The hyperfine ground state of a vacancy with 15 nuclei

A spin 1/2, S₁, has H = Σ A S₁·I (model values, MHz) with 3 × ¹⁴N (I = 1, A = 30), 6 × ¹¹B (I = 3/2, A = 4), 3 × ¹¹B (I = 3/2, A = 1) and 3 × ¹⁴N (I = 1, A = −6). Bound the lowest energy E₀.

Bounds are rounded outwards (lower ones down, upper ones up), term by term in the sums for δ and for the coupled state. Errors come from the printed bounds.

E₀ is at least the sum of the minima of H's parts, and for spins a ≤ b a dot product lies between −a(b+1) and ab. Nucleus by nucleus, E₀ ≥ −3×30×(1/2)×(1 + 1) − 6×4×(1/2)×(3/2 + 1) − 3×1×(1/2)×(3/2 + 1) − 3×6×(1/2)×1 = −132.75.

Call the groups' total spins S₂ to S₅. A star of bonds has no sign problem, so by Perron–Frobenius the ground state has each at its largest size, K = 3×1 = 3 for S₂, 6×3/2 = 9 for S₃, 3×3/2 = 9/2 for S₄ and 3×1 = 3 for S₅. Lieb–Mattis gives its total spin, S = |3 + 9 + 9/2 − 3 − 1/2| = 13. The collinear state gives E₀ ≤ −(1/2)×(30×3 + 4×9 + 1×9/2 + 6×3) = −74.25, and group by group E₀ ≥ −30×(1/2)×(3 + 1) − 4×(1/2)×(9 + 1) − 1×(1/2)×(9/2 + 1) − 6×(1/2)×3 = −91.75.

Slice the couplings into nested layers, each with one coupling to a sum of spins S(…):
  26 S₁·S₂ ≥ −26×(1/2)×(3 + 1) = −52
  3 S₁·S(2,3) ≥ −3×(1/2)×(12 + 1) = −19.5
  S₁·S(2,3,4) ≥ −1×(1/2)×(33/2 + 1) = −8.75
  −6 S₁·S₅ ≥ −6×(1/2)×3 = −9
So E₀ ≥ −89.25.

The negative couplings give at least −9, and the positive ones can be treated better. For spin 1/2 and A > 0 the ground state has every group up and the central spin down, mixed with single flip-flops. Its energy is −ΣAK/2 − δ, where the secular equation reads δ = Σ A²K/(2ΣAK + 2δ − A). Here 2ΣAK = 261 and A²K = 30²×3 = 2700, 4²×9 = 144, 1²×9/2 = 4.5. The right side falls with δ, so upper and lower bounds alternate, starting from half the largest A:
  δ ≤ 15 gives δ ≥ 2700/261 + 144/287 + 4.5/290 ≥ 10.34 + 0.5 + 0.01 = 10.85
  δ ≥ 10.85 gives δ ≤ 2700/252.7 + 144/278.7 + 4.5/281.7 ≤ 10.69 + 0.52 + 0.02 = 11.23
  δ ≤ 11.23 gives δ ≥ 2700/253.46 + 144/279.46 + 4.5/282.46 ≥ 10.652 + 0.515 + 0.015 = 11.182
  δ ≥ 11.182 gives δ ≤ 2700/253.364 + 144/279.364 + 4.5/282.364 ≤ 10.657 + 0.516 + 0.016 = 11.189
So E₀ ≥ −9 − (261/4 + 11.189) = −85.439.

From above, couple spins of sizes a and b to c (a ⊗ b → c), step by step. In a coupled state Sᵢ acts as gᵢS(X) (projection theorem), with g = 1 at first. Joining X to Y adds the energy G times the product S(X)·S(Y), where G = Σ A gᵢgⱼ over the bonds between them:
  S₁ with S₂, 1/2 ⊗ 3 → 5/2: product (8.75 − 0.75 − 12)/2 = −2, G = 30, energy −60; g scales by (0.75 − 2)/8.75 = −1/7 and 8/7.
  S(1,2) with S₃, 5/2 ⊗ 9 → 23/2: product (143.75 − 8.75 − 90)/2 = 22.5, G = 4×(−1/7) = −4/7, energy −90/7; g scales by (8.75 + 22.5)/143.75 = 5/23 and 18/23.
  S(1,2,3) with S₅, 23/2 ⊗ 3 → 17/2: product (80.75 − 143.75 − 12)/2 = −37.5, G = −6×(−5/161) = 30/161, energy −1125/161; g scales by (143.75 − 37.5)/80.75 = 25/19 and −6/19.
  S(1,2,3,5) with S₄, 17/2 ⊗ 9/2 → 13: product (182 − 80.75 − 24.75)/2 = 38.25, G = 1×(−125/3059) = −125/3059, energy < −1.563.
So E₀ ≤ −60 − 90/7 − 1125/161 − 1.563 < −81.407, with S = 13.

Diagonalizing 202 states certifies −84.815 ≤ E₀ ≤ −84.814 MHz. Measured from the upper end, and relative to the 10.564 that it gains below the collinear state, the errors are 454% for nuclei, 66% for groups, 42% for layers, 5.9% for δ and 32% for the coupled state. At total Sᶻ = 13, ⟨Sᶻ⟩ ≈ −0.413 for S₁, 2.796 for S₂, 8.858 for S₃, 4.489 for S₄ and −2.730 for S₅.